Rabi model: bounds on ⟨σz⟩

A doublet (σz = ±1, σ₊ = σ₋† = |↑⟩⟨↓|) couples to an untruncated oscillator a. In units of a's quantum,
H = a†a + 1.5σz + 0.4(a + a†)(σ₊ + σ₋).
Enclose ⟨σz⟩ in the lowest of the states that H connects to |0,↓⟩ (no quanta).

Bounds, which may include a small safety margin, are rounded outwards (lower ones down, upper ones up), and pivots are rounded down. Widths come from the printed numbers.

aσ₊ annihilates |0,↓⟩, and a†σ₊ and a†σ₋ alternately generate |0,↓⟩, |1,↑⟩, |2,↓⟩, |3,↑⟩, |4,↓⟩, …. In this chain d(n) = ⟨n|H|n⟩ and β(n) = ⟨n−1|H|n⟩², counting sites from 0.
|2j,↓⟩: d(2j) = 2j − 1.5, β(2j) = 0.16(2j).
|2j+1,↑⟩: d(2j+1) = (2j+1) + 1.5 = 2j + 2.5, β(2j+1) = 0.16(2j+1).
Thus d = −1.5, 2.5, 0.5, 4.5, 2.5, 6.5, 4.5, 8.5, … and β = 0, 0.16, 0.32, 0.48, 0.64, 0.8, 0.96, 1.12, ….

The lowest state is a trial state for H + εσz, whose lowest level therefore obeys E(ε) ≤ E(0) + ε⟨σz⟩. So E(0) is needed from above, and E(±ε) from below. The state ψ = (100, −10, 3) has Σψ² = 10109 and Σdψ² = −15000 + 250 + 4.5 = −14745.5, and the links subtract 2(1000√0.16 + 30√0.32) ≥ 833.9, so ⟨H⟩ ≤ (−14745.5 − 833.9)/10109 ≤ −1.5411. Its own value of σz, (−10000 + 100 − 9)/10109 ≈ −0.980, is no bound.

For ε = 0.05, d(2j) = 2j − 1.55 and d(2j+1) = 2j + 2.55. For any weight q > 0, a link can lower the energy by at most qψ(n)² + (β/q)ψ(n−1)², by a completed square. So H ≥ diag R, with R(n) = d(n) − q(n) − β(n+1)/q(n+1) and q(0) = 0. The weights q(2j) = 0.8(2j) and q(2j+1) = 0.8(2j+1) give
R(2j) = 2j − 1.55 − 0.8(2j) − 0.2 = 0.4j − 1.75,
R(2j+1) = 2j + 2.55 − 0.8(2j+1) − 0.2 = 0.4j + 1.55.
Beyond site 3, R(n) ≥ R(4) = −0.95 ≥ x = −1.5904, so there the pivots of H − x, eliminated inwards by p(n) = d(n) − x − β(n+1)/p(n+1), are at least q(n). From q(4) = 3.2, rounding down:
p(3): 6.1404 − 0.64/3.2 → 5.9404
p(2): 2.0404 − 0.48/5.9404 → 1.9595
p(1): 4.1404 − 0.32/1.9595 → 3.977
p(0): 0.0404 − 0.16/3.977 → 0.0001
All are positive, so E(0.05) ≥ −1.5904.

For ε = −0.05, d(2j) = 2j − 1.45 and d(2j+1) = 2j + 2.45. The same q gives R(2j) = 0.4j − 1.65 and R(2j+1) = 0.4j + 1.45. Beyond site 3, R(n) ≥ R(4) = −0.85 ≥ x = −1.4925, and from q(4) = 3.2:
p(3): 5.9425 − 0.64/3.2 → 5.7425
p(2): 2.0425 − 0.48/5.7425 → 1.9589
p(1): 3.9425 − 0.32/1.9589 → 3.7791
p(0): 0.0425 − 0.16/3.7791 → 0.0001
So E(−0.05) ≥ −1.4925.

Hence ⟨σz⟩ ≥ (−1.5904 + 1.5411)/0.05 = −0.986 and ⟨σz⟩ ≤ (−1.5411 + 1.4925)/0.05 = −0.972. With more digits in the energies:
last site kept | ε | lower | upper | width/range of σz
1 | ±0.1 | −1.001 | −0.956 | 0.023
1 | ±0.01 | −1.19 | −0.77 | 0.21
1 | ±0.001 | −3.02 | 1.07 | 2.0
3 | ±0.1 | −0.9800 | −0.9777 | 0.0012
3 | ±0.01 | −0.97929 | −0.97859 | 3.5e-4
3 | ±0.001 | −0.9814 | −0.9765 | 0.0025
6 | ±0.1 | −0.9800 | −0.9778 | 0.0011
6 | ±0.01 | −0.97905 | −0.97883 | 1.1e-4
6 | ±0.001 | −0.978951 | −0.978929 | 1.1e-5

The curvature −E″(0) ≈ 0.021 adds about 0.021|ε| to the width at small ε, while errors in the energies are divided by |ε|. From the row with last site 6 and ε = ±0.001, −0.978951 ≤ ⟨σz⟩ ≤ −0.978929.